Energy bounds for the spin-½ Heisenberg chain with bonds from the substitution A → AB, B → BABB

An infinite chain has spins Sₙ of length ½ (ħ = 1). A bond of type A adds 0.25 Sₙ·Sₙ₊₁ to H, and one of type B adds Sₙ·Sₙ₊₁. The letters are those of the infinite word that A → AB, B → BABB generates. Bound the ground-state energy per site, e.

Bounds are rounded outwards (lower ones down, upper ones up). Gaps come from the printed bounds.

The word begins ABBABBBABBABBABBBABBBABB. The letter counts transform by [[1, 1], [1, 3]], with leading eigenvalue 2 + √2, so A and B have frequencies (2 − √2)/2 and √2/2. Counting longer words in the substituted ones gives theirs likewise. Share each term equally among the windows of three spins that hold it. H is the sum of the windows' operators, so e is at least the mean of their lowest levels.

bonds | frequency | operator | lowest level
AB | (2 − √2)/2 | 0.125 S₁·S₂ + 0.5 S₂·S₃ | −(5 + 2√13)/32 ≈ −0.3816
BA | (2 − √2)/2 | 0.5 S₁·S₂ + 0.125 S₂·S₃ | −(5 + 2√13)/32 ≈ −0.3816
BB | −1 + √2 | 0.5 S₁·S₂ + 0.5 S₂·S₃ | −0.5

So e ≥ −0.4307.

On four spins equal shares give −0.4341. Shares may depend on the word, if they still add up along the chain. These optimized and rounded ones do better:

bonds | frequency | operator | lowest level
ABB | (2 − √2)/2 | 0.5 S₂·S₃ + 0.4 S₃·S₄ | −(9 + 2√21)/40 ≈ −0.4541
BAB | (2 − √2)/2 | 0.1 S₁·S₂ + 0.2 S₂·S₃ + 0.1 S₃·S₄ | −0.2
BBA | (2 − √2)/2 | 0.4 S₁·S₂ + 0.5 S₂·S₃ + 0.05 S₃·S₄ | −(19 + 2√91)/80 ≈ −0.4760
BBB | (−4 + 3√2)/2 | 0.4 S₁·S₂ + 0.2 S₂·S₃ + 0.4 S₃·S₄ | −(5 + 2√13)/20 ≈ −0.6106

So e ≥ −0.4051.

On five spins equal shares give −0.4075. These optimized and rounded ones do better:

bonds | frequency | operator | lowest level
ABBA | 3 − 2√2 | 0.1 S₁·S₂ + S₂·S₃ + S₃·S₄ + 0.15 S₄·S₅ | −1.0905
ABBB | (−4 + 3√2)/2 | 0.1 S₁·S₂ + 0.7 S₂·S₃ + 0.5 S₃·S₄ + 0.3 S₄·S₅ | −0.8123
BABB | (2 − √2)/2 | 0 | 0
BBAB | (2 − √2)/2 | 0 | 0
BBBA | (−4 + 3√2)/2 | 0.3 S₁·S₂ + 0.5 S₂·S₃ + 0.7 S₃·S₄ + 0.15 S₄·S₅ | −0.8181

So e ≥ −0.3850.

From above, cut the chain into blocks in symmetrized ground states, so that cut bonds average to zero. For example, open blocks have ground energies −0.188 for A, −0.750 for B, −1.135 for ABB, −1.506 for BAB and −1.616 for BBB. Optimized cuts give e ≤ −0.326 for blocks of up to 2 spins, −0.367 for 4, −0.3758 for 6, −0.3760 for 8, −0.3767 for 10, −0.3767 for 12 and −0.3769 for 14. With up to six, the main blocks are BBABB (52% of the spins) and BBB (48%). After 5 substitutions A and B become blocks of 232 and 560 spins that tile the chain with the frequencies of A and B. On them, matrix-product states of bond dimension 16 have energies of at most −87.39 and −211.43, so the mean energy over the mean length gives e ≤ −0.3774.

In the optimized lower bounds below, each window may pass to the next any operator on their common spins, which can beat the shares printed above. A gap is the distance to −0.3774, as a fraction of |e| ≈ 0.3774.

spins | words | equal shares | gap | optimized | gap | time
3 | 3 | −0.4307 | 14% | −0.4307 | 14% | 0.06 s
4 | 4 | −0.4341 | 15% | −0.403 | 6.8% | 0.09 s
5 | 5 | −0.4075 | 8.0% | −0.3844 | 1.9% | 0.2 s
6 | 6 | −0.409 | 8.4% | −0.3844 | 1.9% | 0.5 s
7 | 7 | −0.399 | 5.7% | −0.3809 | 0.93% | 0.6 s
8 | 9 | −0.399 | 5.7% | −0.37891 | 0.40% | 2 s

Hence −0.37891 ≤ e ≤ −0.3774. The lower bound comes from the optimized windows of eight spins in this table, by a separate certificate that is not printed.